A bulk donor with Weyl spin–orbit coupling, in a Zeeman field

In effective atomic units, H = ½p² + σ·p − ½σ_z − 1/r, with Pauli matrices σ. Enclose E, the lowest level with J_z = L_z + σ_z/2 = −3/2, in the 3D continuum.

Bounds are rounded outwards (lower ones down, upper ones up), and each ε up to which W ≥ 0 is proved is rounded down. Gaps and percentages come from the printed numbers.

Without the attraction, H₀ has the lowest band ½p² − √(p_x² + p_y² + (p_z − 0.5)²). At its minimum the spin lies along the field, and the energy is E₀ = −1²/2 − 0.5 = −1.

Absorbing the coupling into a matrix gauge field costs at most (1 + 1 + 1)/2, so the diamagnetic inequality gives E ≥ −0.5 − 1.5 − 0.5 = −2.5. Giving 0.165p² to the attraction puts its lowest level in this sector, n = 2, at −0.125/0.33. Then the band of H₀ − 0.165p² starts at −1²/1.34 − 0.5 = −167/134. Together, E ≥ −1.6251. From above, the trial function r e^(−λr) with nℓ, m, spin = 2p, −1, ↓ has ⟨H⟩ = 0.5λ² − 0.5λ + 0.5, and λ = 0.5 gives E ≤ 0.375.

To prove E ≥ ε, show that H − ε has no negative eigenvalue. For a share t of the kinetic energy, write H − ε = [t(p² + λ²)/2 − 1/r] + W. The bracket is diagonal in the Sturmians, which are Coulomb functions with the common exponent λ and ⟨1/r⟩ = 1, here times i^ℓ. Its entries are tλn − 1, with n = radial nodes + ℓ + 1, so only the first few are negative. If W ≥ 0, then W ≥ WP(PWP)⁻¹PW for any projector P (Aronszajn), and with P on a few Sturmians that leaves a finite matrix. For one function φ, with w = ⟨s, Wφ⟩ on each Sturmian s, the determinant changes sign, so that one negative eigenvalue is lifted, if ⟨φ, Wφ⟩ + Σw²/(tλn − 1) < 0. Sturmians left out of a table have w = 0.

Take t = 0.29, λ = 1.3 and ε = −1.45. Then the band of H₀ − 0.145p² starts at −1²/1.42 − 0.5 = −171/142. That is at least ε + tλ²/2 = −1.20495, so W ≥ 0. For the single Sturmian φ with nℓ, m, spin = 2p, −1, ↓,
  Wφ = [1.846/r + 0.605 + σ·p − ½σ_z]φ.
The table has each operator's element between s and φ at λ = 1. By scaling, w is their sum with the weights 0.605/1.3 ≈ 0.46538, 1 and −0.5/1.3 ≈ −0.38462, plus 1.846 for s = φ.
s (nℓ, m, spin) | overlap | σ·p | σ_z | w | tλn − 1 | w²/(tλn − 1)
2p, −1, ↓ | 2 | 0 | −2 | 3.546 | −0.246 | −51.11
3p, −1, ↓ | −1 | 0 | 1 | −0.8500 | 0.131 | 5.515
3d, −1, ↓ | 0 | −1 | 0 | −1.000 | 0.131 | 7.634
3d, −2, ↑ | 0 | 2 | 0 | 2.000 | 0.131 | 30.53
The last column and ⟨φ, Wφ⟩ = 3.546 add up to −3.9 < 0. That lifts the bracket's only negative entry, so E ≥ −1.45.

Now P takes all Sturmians with n ≤ N. The upper bound is Rayleigh–Ritz's in the same shells, with its own λ, and both are checked in interval arithmetic.
N | functions | λ | t | lower | upper | gap/binding | seconds, given λ
2 | 1 | 1.4 | 0.27 | −1.45 | 0.4 | 13 | 0.009
3 | 4 | 1.4 | 0.21 | −1.34 | −0.89 | 3.2 | 0.01
4 | 9 | 1.4 | 0.17 | −1.27 | −1.043 | 1.6 | 0.01
6 | 25 | 1.2 | 0.145 | −1.194 | −1.122 | 0.50 | 0.01
8 | 49 | 1.2 | 0.12 | −1.158 | −1.1385 | 0.14 | 0.01
11 | 100 | 1.2 | 0.11 | −1.14349 | −1.14228 | 0.0085 | 0.02
15 | 196 | 1.2 | 0.11 | −1.142607 | −1.1425839 | 1.6e-4 | 0.04
21 | 400 | 1.2 | 0.11 | −1.142591779 | −1.142591714 | 4.6e-7 | 0.2
The binding energy obeys 0.142591714 ≤ E₀ − E ≤ 0.142591779, and relative gaps use its lower end. The earlier lower bounds fall short of the best upper one by 952% (diamagnetic inequality), 338% (shared kinetic energy) and 216% (one-function projection).

Perturbation theory from −1/8 adds 0.5 at first order, and −2.5 (ℓ = 2) at second order. Its total, −2.125, is below the best lower bound by 689% of the binding energy.

Keeping only the lowest angular momenta, at N = 15 and the same λ, with t searched afresh:
max ℓ | its weight in ψ at N = 21 (uncertified) | lower | upper
1 | 0.0474 | −1.45 | 0.4
2 | 0.2356 | −1.34 | −0.93
3 | 0.3015 | −1.27 | −1.065
4 | 0.2199 | −1.220 | −1.112
5 | 0.1168 | −1.183 | −1.130

At N = 15 and λ = 1.2, a small t leaves more Sturmians with tλn < 1, and a large t makes W ≥ 0 fail sooner:
t | 1/(tλ) | W ≥ 0 is proved up to ε = | lower
0.01 | 83.3 | −1.0123 | none found
0.03 | 27.8 | −1.0371 | none found
0.06 | 13.9 | −1.0752 | −1.14288
0.11 | 7.58 | −1.1410 | −1.142607
0.22 | 3.79 | −1.2995 | −1.300

The best Ritz function's moments (uncertified), with the first trial's in brackets, are ⟨1/r⟩ ≈ 0.293 (0.250), ⟨r⟩ ≈ 4.08 (5.00), ⟨σ·p⟩ ≈ −1.15 (0) and ⟨σ_z⟩ ≈ 0.838 (−1.00).

Other levels, bounded the same way:
sector | level | lower | upper | level − E ≥ | ≤
J_z = 1/2 | 1 | −1.75506 | −1.75505 | −0.61247 | −0.61245
J_z = −1/2 | 1 | −1.37328 | −1.37327 | −0.23069 | −0.23067
J_z = 3/2 | 1 | −1.25430 | −1.25427 | −0.11171 | −0.11167

Varying the Zeeman field:
Zeeman field | E₀ | binding at least | at most
0 | −0.5 | 0.43162 | 0.43163
0.25 | −0.75 | 0.21450 | 0.21451
0.5 | −1 | 0.14259 | 0.14260
1 | −1.5 | 0.10069 | 0.10071
2 | −2.5 | 0.07860 | 0.07878